A quantum dot of 20 unit cubes in three layers

Layer 1:
A B · ·
C D E ·
F G H ·
I · · ·

Layer 2:
· · J ·
K L M N
O P Q R
S · · ·

Layer 3:
· · · ·
· T · ·
· · · ·
· · · ·

Layers are stacked along z, with x to the right and y up the page. Bound the lowest eigenvalue λ of the continuum −∇² in the union of A to T, with ψ = 0 on its surface. Which shared faces matter most to the lower bound?

Bounds are rounded outwards (lower ones down, upper ones up). Gaps and losses come from the printed bounds.

Enlarging the dot lowers λ, so the enclosing 4×4×3 box gives λ ≥ π²(1/16 + 1/16 + 1/9) ≥ 2.330. The ball of the same volume 20, with a radius just under 1.6839, lies lower too (Faber–Krahn), so λ ≥ π²/1.6839² ≥ 3.480. Along a wall-to-wall chord of length ℓ, the kinetic energy is at least π²/ℓ² per unit probability. Summed over the axis-parallel chords through a point, 1/ℓ² is 1/9 + 1/9 + 1/9 = 1/3 in D; 1/16 + 1/9 + 1/4 = 61/144 in C, F, K, L, M, O and Q; 1/9 + 1/9 + 1/4 = 17/36 in G; 1/16 + 1/4 + 1/4 = 9/16 in P; 1/9 + 1/4 + 1/4 = 11/18 in E and H; 1/16 + 1/4 + 1 = 21/16 in A, I, N and R; and no less in B, J, S and T. So λ ≥ π²/3 ≥ 3.289.

A plane section, which costs at least its own lowest level (certified separately), can replace two of the chords. Each cube then pays for its section and for the chord normal to it.

normal | sections and their lower bounds | a cheapest cube | λ ≥
x | ACFIKOS 3.49; BDGLPT 4.47; EHJMQ 4.69; NR 12.33 | K: 3.49 + π²/16 | 4.10
y | CDEKLMNT 3.20; FGHOPQR 3.49; AB, IS 12.33; J 19.73 | C: 3.20 + π²/16 | 3.81
z | ABCDEFGHI 2.67; JKLMNOPQRS 2.85; T 19.73 | D: 2.67 + π²/9 | 3.76

The inscribed 3×2×2 box CDEFGHKLMOPQ gives λ ≤ 11π²/18 ≤ 6.032. A better trial state mixes the normalized ground states of four boxes, each extended by zero: u₁ on CDEFGHKLMOPQ (3×2×2, level 6.032), u₂ on ABCDFG (2×3×1, level 13.44), u₃ on CFIKOS (1×3×2, level 13.44) and u₄ on DLT (1×1×3, level 20.84). Where they overlap, (∫uᵢuⱼ, ∫∇uᵢ·∇uⱼ) is (0.394, 1.84) for u₁u₂; (0.290, 1.36) for u₁u₃; (0.348, 1.63) for u₁u₄; (0.219, 1.11) for u₂u₃; (0.153, 0.718) for u₂u₄. These are rounded to the safe side, and ψ = 50u₁ + 4u₂ + 3u₃ + 2u₄ has ∫ψ² ≥ 2850.904 and ∫|∇ψ|² ≤ 17007.488, so λ ≤ 5.966.

Hersch's method gives each shared face its own number p, and adds p∫ψ² over that face to the energy on one side and −p∫ψ² on the other, which changes nothing in total. Each cube then separates into intervals with these Robin coefficients at their ends (∞ at walls), and λ is at least the lowest cube's level. The table gives each interval's two coefficients and its ground state, with rounded constants and coordinates measured within the cube, and adds up the exact levels, each rounded down.

cube | x ends: ground state | y | z | level ≥
A | (∞, −0.8): sin(0.759x) | (−2.3, ∞): sinh(2.25(1−y)) | (∞, ∞): sin(πz) | 0.57 − 5.06 + 9.86 = 5.37
B | (0.8, ∞): sin(1.96(1−x)) | (−2.9, ∞): sinh(2.88(1−y)) | (∞, ∞): sin(πz) | 3.83 − 8.31 + 9.86 = 5.38
C | (∞, −0.6): sin(1.05x) | (0, 2.3): cos(1.12y) | (∞, 0.3): sin(1.74z) | 1.10 + 1.25 + 3.03 = 5.38
D | (0.6, 0.6): cos(1.04x − 0.52) | (0, 2.9): cos(1.18y) | (∞, 0.2): sin(1.69z) | 1.08 + 1.40 + 2.85 = 5.33
E | (−0.6, ∞): sin(1.05(1−x)) | (0.3, ∞): sin(1.74(1−y)) | (∞, −0.5): sin(1.17z) | 1.10 + 3.03 + 1.35 = 5.48
F | (∞, −0.3): sin(1.35x) | (2.6, 0): cos(1.15(1−y)) | (∞, −0.1): sin(1.50z) | 1.82 + 1.33 + 2.26 = 5.41
G | (0.3, 0.4): cos(0.812x − 0.35) | (∞, 0): sin(πy/2) | (∞, −0.1): sin(1.50z) | 0.65 + 2.46 + 2.26 = 5.37
H | (−0.4, ∞): sin(1.26(1−x)) | (∞, −0.3): sin(1.35y) | (∞, −0.2): sin(1.43z) | 1.59 + 1.82 + 2.05 = 5.46
I | (∞, ∞): sin(πx) | (∞, −2.6): sinh(2.57y) | (∞, 0): sin(πz/2) | 9.86 − 6.61 + 2.46 = 5.71
J | (∞, ∞): sin(πx) | (−3.7, ∞): sinh(3.70(1−y)) | (∞, ∞): sin(πz) | 9.86 − 13.66 + 9.86 = 6.06
K | (∞, −0.7): sin(0.921x) | (0.1, ∞): sin(1.63(1−y)) | (−0.3, ∞): sin(1.35(1−z)) | 0.84 + 2.66 + 1.82 = 5.32
L | (0.7, 0.6): cos(1.08x − 0.57) | (0.3, ∞): sin(1.74(1−y)) | (−0.2, 3.7): sin(1.10(1−z) + 0.29) | 1.16 + 3.03 + 1.21 = 5.40
M | (−0.6, 2.7): sin(0.529(1−x) + 0.19) | (0.1, 3.7): sin(1.31(1−y) + 0.34) | (0.5, ∞): sin(1.84(1−z)) | 0.28 + 1.70 + 3.37 = 5.35
N | (−2.7, ∞): sinh(2.67(1−x)) | (0.3, ∞): sin(1.74(1−y)) | (∞, ∞): sin(πz) | −7.16 + 3.03 + 9.86 = 5.73
O | (∞, −0.4): sin(1.26x) | (2.6, −0.1): sin(1.08y + 0.39) | (0.1, ∞): sin(1.63(1−z)) | 1.59 + 1.17 + 2.66 = 5.42
P | (0.4, 0.6): cos(0.956x − 0.40) | (∞, −0.3): sin(1.35y) | (0.1, ∞): sin(1.63(1−z)) | 0.91 + 1.82 + 2.66 = 5.39
Q | (−0.6, 2.5): sin(0.493(1−x) + 0.19) | (∞, −0.1): sin(1.50y) | (0.2, ∞): sin(1.69(1−z)) | 0.24 + 2.26 + 2.85 = 5.35
R | (−2.5, ∞): sinh(2.46(1−x)) | (∞, −0.3): sin(1.35y) | (∞, ∞): sin(πz) | −6.08 + 1.82 + 9.86 = 5.60
S | (∞, ∞): sin(πx) | (∞, −2.6): sinh(2.57y) | (0, ∞): cos(πz/2) | 9.86 − 6.61 + 2.46 = 5.71
T | (∞, ∞): sin(πx) | (∞, ∞): sin(πy) | (−3.7, ∞): sinh(3.70(1−z)) | 9.86 + 9.86 − 13.66 = 6.06

Hence λ ≥ 5.32, set by K, which beats the planes' 4.10. Subdividing tightens this. Each row below uses the optimal p on its grid for the lower bound, and Rayleigh–Ritz with piecewise triquadratic functions for the upper one. Graded parts grow as 1:3:5 from both ends.

parts per side | numbers p | functions | lower | upper | gap/upper | time
1 | 31 | 67 | 5.40 | 5.75 | 6.1% | 10 ms
2 equal | 364 | 863 | 5.48 | 5.68 | 3.5% | 70 ms
4 equal | 3376 | 8479 | 5.565 | 5.655 | 1.6% | 1.1 s
4 graded | 3376 | 8479 | 5.590 | 5.649 | 1.0% | 1.1 s
6 graded | 11916 | 30527 | 5.615 | 5.646 | 0.55% | 15 s

The undivided cubes give 5.403 with optimal p. Here one face at a time is held at p = 0, a plain Neumann cut, and the others are re-optimized.

face | size of its best p | λ ≥ | loss
L–T | 3.79 | 5.124 | 0.279
B–D | 2.90 | 5.150 | 0.253
J–M | 3.79 | 5.256 | 0.147
M–N | 2.75 | 5.320 | 0.083
O–S | 2.66 | 5.331 | 0.072
F–I | 2.66 | 5.332 | 0.071
A–C | 2.30 | 5.334 | 0.069
K–L | 0.76 | 5.336 | 0.067
Q–R | 2.56 | 5.351 | 0.052
D–E | 0.64 | 5.352 | 0.051
L–M | 0.57 | 5.355 | 0.048
C–D | 0.57 | 5.359 | 0.044
P–Q | 0.58 | 5.371 | 0.032
L–P | 0.28 | 5.377 | 0.026

No other face costs more than the last row.